A one-dimensional cluster ABCD with contact forces

The real line holds one particle A of mass 2, one particle B of mass 2, one particle C of mass 1 and a fixed centre D. H = Σpᵢ²/2mᵢ + Σgᵢⱼδ(xᵢ − xⱼ) over six pairs (ħ = 1), where g(AB) = −2, g(AC) = −2, g(AD) = −2, g(BC) = −3, g(BD) = −2 and g(CD) = −2. Is ABCD stable, and where is the bottom E of its spectrum?

Decimal bounds, including those on the margin of stability, are rounded outwards (lower ones down, upper ones up). Percentages come from the printed bounds.

A pair of reduced mass μ has the cusp exp(−κ|x|), with κ = −μg: κ(AB) = 2 × 1 = 2, κ(AC) = 2 × 2/3 = 4/3, κ(AD) = 2 × 2 = 4, κ(BC) = 3 × 2/3 = 2, κ(BD) = 2 × 2 = 4 and κ(CD) = 2 × 1 = 2. So AB is bound at −½ × 2 × 2 = −2, AC is bound at −½ × 4/3 × 2 = −4/3, AD is bound at −½ × 4 × 2 = −4, BC is bound at −½ × 2 × 3 = −3, BD is bound at −½ × 4 × 2 = −4 and CD is bound at −½ × 2 × 2 = −2.

Share each particle's kinetic energy equally among its attractive pairs (three for A, three for B, three for C), which then have reduced masses μ(AB) = 3, μ(AC) = 2, μ(AD) = 6, μ(BC) = 2, μ(BD) = 6 and μ(CD) = 3. That gives E ≥ −Σμg²/2 = −49.

Barta: E is at least the least Hψ/ψ of any positive ψ. The product ψ of the six cusps cancels every δ, and decays in each gap at the rate a = Σκ of the pairs spanning it. With vᵢ = −∂ᵢ ln ψ/mᵢ, the twelve orderings up to reflection have
ordering | a | v | Hψ/ψ = −Σ½mv² | probability
ABCD | 22/3, 34/3, 10 | −11/3, −2, 4/3, 0 | −55/3 | 0.0551
ABDC | 22/3, 34/3, 16/3 | −11/3, −2, 0, 16/3 | −95/3 | 0.1033
ACBD | 22/3, 10, 10 | −11/3, −8/3, 0, 0 | −17 | 0.0625
ACDB | 22/3, 10, 8 | −11/3, −8/3, 0, 4 | −33 | 0.0781
ADBC | 22/3, 28/3, 16/3 | −11/3, 0, 2, 16/3 | −95/3 | 0.1255
ADCB | 22/3, 28/3, 8 | −11/3, 0, 4/3, 4 | −91/3 | 0.0837
BACD | 8, 34/3, 10 | −4, −5/3, 4/3, 0 | −59/3 | 0.0505
BADC | 8, 34/3, 16/3 | −4, −5/3, 0, 16/3 | −33 | 0.0947
BCAD | 8, 28/3, 10 | −4, −4/3, −1/3, 0 | −17 | 0.0613
BDAC | 8, 10, 16/3 | −4, 0, 7/3, 16/3 | −107/3 | 0.1074
CABD | 16/3, 10, 10 | −16/3, −7/3, 0, 0 | −59/3 | 0.0859
CBAD | 16/3, 28/3, 10 | −16/3, −2, −1/3, 0 | −55/3 | 0.0920
The least value, in BDAC, proves E ≥ −107/3 ≥ −35.6667. The probabilities go as 1/Πa, and averaging with their unrounded values gives E ≤ −26.8003.

The v need not be a gradient. Squaring ∂ᵢ + mᵢvᵢ proves E ≥ −max Σ½mv² whenever the separation speeds of two neighbours, before and after their exchange, add up to at least −2g: 4 for AB, 4 for AC, 4 for AD, 6 for BC, 4 for BD and 4 for CD. The centre D keeps v = 0. The optimum rounds to this, with v reversed and negated in mirror images.
ordering | v | Σ½mv²
ABCD | −4.47, −2.79, 0.37, 0 | 27.83345
ABDC | −3.78, −1.97, 0, 4.37 | 27.71775
ACBD | −4.56, −3.59, −0.75, 0 | 27.80015
ACDB | −3.74, −2.52, 0, 3.25 | 27.7253
ADBC | −3.05, 0, 2.03, 5.35 | 27.73465
ADCB | −3.06, 0, 1.48, 4.16 | 27.7644
BACD | −4.7, −2.38, 0.26, 0 | 27.7882
BADC | −3.95, −1.76, 0, 4.26 | 27.7739
BCAD | −4.91, −2.3, −0.94, 0 | 27.6367
BDAC | −3.18, 0, 2.24, 5.02 | 27.7302
CABD | −6.01, −2.98, −0.82, 0 | 27.61285
CBAD | −6.18, −2.79, −0.95, 0 | 27.7828
In ADBC, for instance, AD has 3.05 + 0.95 = 4 with DABC, DB has 2.03 + 1.97 = 4 with ABDC and BC has 3.32 + 2.68 = 6 with ADCB. Hence E ≥ −27.83345.

For an upper bound, let the rate in a gap depend freely on the two groups that it separates: a = 7.2 for A–BCD, 7.8 for B–ACD, 5.1 for C–ABD, 11.6 for D–ABC, 11.8 for AB–CD, 10.1 for AC–BD and 9.7 for AD–BC.
ordering | probability | v | Σ½mv² | contacts Σga
ABCD | 0.0483 | −3.6, −2.3, 0.2, 0 | 18.27 | −14.4 − 35.4 − 23.2 = −73
ABDC | 0.1098 | −3.6, −2.3, 0, 5.1 | 31.26 | −14.4 − 23.6 − 10.2 = −48.2
ACBD | 0.0564 | −3.6, −2.9, −0.75, 0 | 17.73 | −14.4 − 30.3 − 23.2 = −67.9
ACDB | 0.0838 | −3.6, −2.9, 0, 3.9 | 32.38 | −14.4 − 20.2 − 15.6 = −50.2
ADBC | 0.1335 | −3.6, 0, 2.3, 5.1 | 31.26 | −14.4 − 19.4 − 15.3 = −49.1
ADCB | 0.0873 | −3.6, 0, 1.9, 3.9 | 29.98 | −14.4 − 19.4 − 23.4 = −57.2
BACD | 0.0445 | −3.9, −2, 0.2, 0 | 19.23 | −15.6 − 23.6 − 23.2 = −62.4
BADC | 0.1013 | −3.9, −2, 0, 5.1 | 32.22 | −15.6 − 23.6 − 10.2 = −49.4
BCAD | 0.0542 | −3.9, −1.9, −0.95, 0 | 17.92 | −23.4 − 19.4 − 23.2 = −66
BDAC | 0.1184 | −3.9, 0, 2.5, 5.1 | 34.47 | −15.6 − 20.2 − 10.2 = −46
CABD | 0.0796 | −5.1, −2.5, −0.75, 0 | 19.82 | −10.2 − 20.2 − 23.2 = −53.6
CBAD | 0.0829 | −5.1, −2.3, −0.95, 0 | 19.20 | −15.3 − 19.4 − 23.2 = −57.9
The unrounded entries give E ≤ −27.1163, and sums of 3, 8 and 24 such functions give −27.1716, −27.2976 and −27.3978 (0.68 s).

Against E ≤ −27.3978, relative gaps are 79% for shared kinetic energy, 30% for Barta and 1.2% for the unrounded v, whose bound is −27.7382 (20 ms). Uncertified, the optimum's multipliers (and the trial state) give probability 0.148 (0.138) to ADBC, 0.139 (0.128) to BDAC and 0.121 (0.114) to ABDC, the trial state's three likeliest orderings, while ⟨δ⟩ is 4.05 (3.98) for AB, 3.18 (3.12) for AC, 5.61 (5.62) for AD, 3.48 (3.41) for BC, 5.76 (5.73) for BD and 3.91 (3.86) for CD.

The same bound on the fragments gives thresholds of at least −13.5200 for C + ABD, at least −12.3686 for A + BCD, at least −9.7114 for B + ACD, at least −8.3733 for D + ABC, −7 for AD + BC, −16/3 for AC + BD and −4 for AB + CD. So ABCD is stable, by at least 13.8778, or about 51% of |E|.